Casimir bounds for Cr₃Mn₂ as a four-armed star

Sites 1, 2, 5 are Cr³⁺ (s = 3/2); sites 3, 4 are Mn²⁺ (s = 5/2). H = Σ J Sᵢ·Sⱼ over 4 bonds (model values, cm⁻¹):
J = 6 on 1–2, 1–5
J = 4 on 1–3, 1–4
Bound E₀, the lowest of its 2304 energies, by splitting H into solvable pieces.

Bounds are rounded outwards (lower ones down, upper ones up). Gaps, the slack and its shares come from the printed numbers.

If H is a sum of pieces, E₀ is at least the sum of their lowest eigenvalues. S(A) sums the spins on the sites A, so S(A)² = Σ s(s+1) + 2Σ Sᵢ·Sⱼ. Two such spins of sizes a and b, coupled to c (written a ⊗ b → c), have S(A)·S(B) = [c(c+1) − a(a+1) − b(b+1)]/2. Images are under the 4 symmetries generated by (3 4) and (2 5).

Minimizing each bond, E₀ ≥ −2×6×(3/2)×(3/2 + 1) − 2×4×(3/2)×(5/2 + 1) = −87. That would need S₁·S(2,3,4,5) = −2×3.75 − 2×5.25 = −18, below its minimum −13.5.

A star is a site with some of its neighbours. A linear program shares the couplings among stars:
  4 S₁·S(2,3,4,5) ≥ −4×(3/2)×(8 + 1) = −54
  2 S₁·S(2,5) ≥ −2×(3/2)×(3 + 1) = −12
Pairs in several pieces get their full J: 4 + 2 = 6 on 1–2. So E₀ ≥ −54 − 12 = −66.

Any state's mean energy bounds E₀ from above. A collinear state with 2, 3, 4, 5 down satisfies every bond and gives −2×15 − 2×13.5 = −57. In a coupled state Sᵢ acts as gᵢS(A) (projection theorem), with g = 1 at first. Joining A to B adds the energy K times the product S(A)·S(B), where K = Σ J gᵢgⱼ over the bonds between them:
  Align S(2,3,4,5) to 8: g = 3/16 for s = 3/2 and 5/16 for s = 5/2.
  S₁ with S(2,3,4,5), 3/2 ⊗ 8 → 13/2: product (48.75 − 3.75 − 72)/2 = −13.5, K = 2×6×(3/16) + 2×4×(5/16) = 4.75, energy −64.125.
So E₀ ≤ −64.125, with S = 13/2.

method | certified E₀ | relative gap to −64.3957
4 bonds | ≥ −87.000 | 35%
+ 11 stars | ≥ −66.000 | 2.5%
+ mixtures of S(A)², S(B)², S(A)·S(B) (<0.1 s) | ≥ −66.000 | 2.5%
SDP, ⟨O†O⟩ ≥ 0 for O linear in the spins (5 moments, <0.1 s) | ≥ −90.826 | 41%
SDP, O quadratic (27 moments, <0.1 s) | ≥ −64.4006 | 0.0076%
collinear | ≤ −57.000 | 11%
coupled | ≤ −64.125 | 0.42%
diagonalization (blocks ≤ 52, <0.1 s) | −64.3958 to −64.3957 | 0

Uncertified ⟨Sᵢ·Sⱼ⟩, averaged over images, in the ground state (coupled state in brackets): −2.66 (−2.53) on 1–2, −4.07 (−4.22) on 1–3. The last split's slack, −64.3957 + 66 = 1.6043, divides among its pieces by how far their means in that state (from unrounded correlations) exceed their minima:
piece | mean | minimum | share with images
2 S₁·S(2,5) | −10.62 | −12 | 86%
4 S₁·S(2,3,4,5) | −53.77 | −54 | 14%

Diagonalization finds S = 13/2 for the ground state. It puts other total spins, led by 11/2, above −58.560, so at least 5.8357 cm⁻¹ higher.